Bosons in a Landau level at ν = 4 with V₀ repulsion: bounds in the thermodynamic limit

Bosons are restricted to a Landau level of the infinite plane, at filling ν = 4. Pairs of relative angular momentum m have the energy V₀ = 1, and the others none. The magnetic length is 1. Bound e, the least energy per particle of a translation-invariant state.

Bounds are rounded outwards (lower ones down, upper ones up). Gaps come from the printed numbers.

Uncorrelated bosons have e₀ = 2ν Σ V_m = 8. A condensate with one vortex per cell has e = ν Σ_G u(G) over the reciprocal lattice, with u = Σ V_m L_m(G²) exp(−G²/2) = exp(−G²/2). Averaged over translations, these bound e from above. Each u is taken at the unrounded G, and r collects the further shells and the rounding.
Triangular, G ≈ 0, 2.69, 4.67, 5.39: 4·[1 + 6·0.0266 + 6·1.88×10⁻⁵ + 6·4.99×10⁻⁷ + r] ≤ 4.639, with r ≈ −0.0001.
Square, G ≈ 0, 2.51, 3.54, 5.01: 4·[1 + 4·0.0432 + 4·0.00187 + 4·3.49×10⁻⁶ + r] ≤ 4.722, with r ≈ 5×10⁻⁵.

The pair projector on m has the Fourier transform 4π L_m(q²) exp(−q²/2), with Laguerre's L_m. A positive-definite interaction costs at least its Hartree energy less its self-energy, which for that projector is ν − (−1)^m per particle. Pairs with odd m don't occur, so their energies can be changed freely, and the others can be lowered. So use any pair energies w_m with w_m ≤ V_m for even m and P(x) = Σ w_m L_m(x) ≥ 0 for x = q² ≥ 0. Then e ≥ 3 Σ_even w_m + 5 Σ_odd w_m.
With w₀, …, w₃ = 1, 0.178, 0, −0.023, Σ w_m L_m(x) = 1.155 − 0.109 x − 0.069 x²/2! + 0.023 x³/3!. An exact root count shows P ≥ 0, with a local minimum of 0.012 at q ≈ 2.70. So e ≥ 3·1 + 5·0.155 ≥ 3.775.

The table gives the best such bound, with w_m to six places, as more m are used, so its rows are separate certificates that can beat the more coarsely rounded working above. It also describes the dual optimum (uncertified): the rings where P = 0, which carry all its structure factor, and its pairs per particle in each channel, which would be 8 without correlations.
m ≤ | e ≥ | gap | first rings, q | pairs, m = 0, 2, … | time
1 | 3.000 | 49% | – | 3.00 | 0.2 s
3 | 3.784 | 25% | 2.71 | 3.79, 13.5 | 0.3 s
5 | 3.822 | 24% | 2.65, 4.07 | 3.82, 13.0, 0 | 0.3 s
7 | 3.822 | 24% | 2.65, 4.07 | 3.82, 13.0, 0, 9.62 | 0.2 s
9 | 3.827 | 24% | 2.64, 3.72 | 3.83, 12.9, 0, 13.7 | 0.1 s
13 | 3.831 | 24% | 2.62, 3.44, 4.71 | 3.83, 12.9, 0, 14.5 | 0.2 s
21 | 3.831 | 24% | 2.62, 3.41, 4.63 | 3.83, 12.9, 0, 14.5 | 0.4 s
33 | 3.831 | 24% | 2.62, 3.38, 4.45 | 3.83, 12.9, 0, 14.6 | 0.8 s
So 3.831 ≤ e ≤ 4.639, with the lower bound from the row m ≤ 13, whose own certificate isn't printed. Gaps are shares of e₀ − 4.639 = 3.361, and include the trial state's error.

Other fillings, with m ≤ 21:
ν | e ≥ | e ≤ | best state tried
2/3 | 0.000 | 0.774 | triangular
3/2 | 0.936 | 1.740 | triangular
3 | 2.672 | 3.479 | triangular
6 | 6.150 | 6.958 | triangular
20 | 22.383 | 23.192 | triangular